Spectral gap of a quantum graph with nine vertices and 16 wires

The wires are AB, AC, AD, AI, BC, BD, CG, DF, DI, EF, EG, EH, FH, HI of length 1; CE, FG of length 2. The Hamiltonian is −d²/dx², with ψ continuous and outgoing slopes that add up to zero at each vertex, so λ₁ = 0. Bound the gap λ₂. Does an extra wire raise it or lower it?

Bounds are rounded outwards (lower ones down, upper ones up). Percentages and ratios come from the printed bounds.

No single cut disconnects the graph, so rearrangement compares it with a ring of the same length 18: λ₂ ≥ π²/81 ≥ 0.121.

From above, take ψ linear on each wire, with A = 8, B = 8, C = 2, D = 6, E = −8, F = −5, G = −7, H = −4, I = 5.

wire | ℓ | ∫ψ′² | ∫ψ | ∫ψ²
AB | 1 | 0 | 8 | 64
AC | 1 | 36 | 5 | 28
AD | 1 | 4 | 7 | 148/3
AI | 1 | 9 | 13/2 | 43
BC | 1 | 36 | 5 | 28
BD | 1 | 4 | 7 | 148/3
CE | 2 | 50 | −6 | 104/3
CG | 1 | 81 | −5/2 | 13
DF | 1 | 121 | 1/2 | 31/3
DI | 1 | 1 | 11/2 | 91/3
EF | 1 | 9 | −13/2 | 43
EG | 1 | 1 | −15/2 | 169/3
EH | 1 | 16 | −6 | 112/3
FG | 2 | 2 | −12 | 218/3
FH | 1 | 1 | −9/2 | 61/3
HI | 1 | 81 | 1/2 | 7
all | 18 | 452 | 0 | 1760/3

Its mean is zero, so λ₂ ≤ 452/(1760/3) = 339/440 ≤ 0.7705.

On all such functions, ∫ψ′² − 0.75∫ψ² has the diagonal (3, 2.25, 2.25, 3, 2.25, 2.25, 1.5, 2.25, 2.25) and the off-diagonals −1.125 for ℓ = 1 and −0.75 for ℓ = 2. Of its pivots 3.00, 1.83, 0.519, −4.50, 2.56, 2.43, 2.01, 0.977, 0.366, one is negative, so these functions' gap exceeds 0.75. The rest of a general ψ vanishes at the vertices, adds its energy without a cross term, and costs at least π²/4. By Cauchy–Schwarz, 1/λ₂ ≤ 1/0.75 + 4/π², so λ₂ ≥ 0.5751. Dividing the wires into equal elements, the same two arguments give:

length | nodes | lower | upper | width/upper | time
1 | 11 | 0.689 | 0.741 | 7.0% | 1 ms
1/2 | 29 | 0.697 | 0.710 | 1.8% | 2 ms
1/4 | 65 | 0.6988 | 0.7020 | 0.46% | 3 ms
1/8 | 137 | 0.69922 | 0.70000 | 0.11% | 10 ms

On a wire of length ℓ, a solution of energy k² is fixed by its end values, which allows an exact count. The number of levels below k² is Σ⌊kℓ/π⌋ plus the number of negative Gaussian pivots of the vertex matrix with diagonal Σ cot kℓ and off-diagonals −1/sin kℓ.

Here every kℓ is below π, so only the pivots count.

k | pivots, A to I | count
0.83627 | 3.61, 2.21, 0.554, −6.06, 3.08, 2.82, 2.38, 1.20, 0.00033 | 1
0.83628 | 3.61, 2.21, 0.553, −6.06, 3.08, 2.82, 2.38, 1.20, −0.00014 | 2

The count alone gives 0.699347 ≤ λ₂ ≤ 0.699365, and its lower bound is 5.8 times the first one.

An extra wire adds both a connection and some length. The same count is repeated for four of the 36 pairs of vertices, starting where the trial ψ differs most.

added | ℓ | trial ψ at its vertices | new λ₂ ≥ | new λ₂ ≤ | change of midpoint
AE | 1 | 8, −8 | 0.91428 | 0.91429 | +31%
AE | 3 | 8, −8 | 0.73650 | 0.73651 | +5.3%
AE | 8 | 8, −8 | 0.19066 | 0.19067 | −73%
BH | 1 | 8, −4 | 0.75930 | 0.75931 | +8.6%
BH | 3 | 8, −4 | 0.66087 | 0.66088 | −5.5%
BH | 8 | 8, −4 | 0.18218 | 0.18219 | −74%
BC | 1 | 8, 2 | 0.69522 | 0.69523 | −0.59%
BC | 3 | 8, 2 | 0.54356 | 0.54357 | −22%
BC | 8 | 8, 2 | 0.17158 | 0.17159 | −75%
BD | 1 | 8, 6 | 0.65136 | 0.65137 | −6.9%
BD | 3 | 8, 6 | 0.51156 | 0.51157 | −27%
BD | 8 | 8, 6 | 0.17032 | 0.17034 | −76%

Among these, the largest rise is 31%, for AE of length 1, and the largest fall is 76%, for BD of length 8.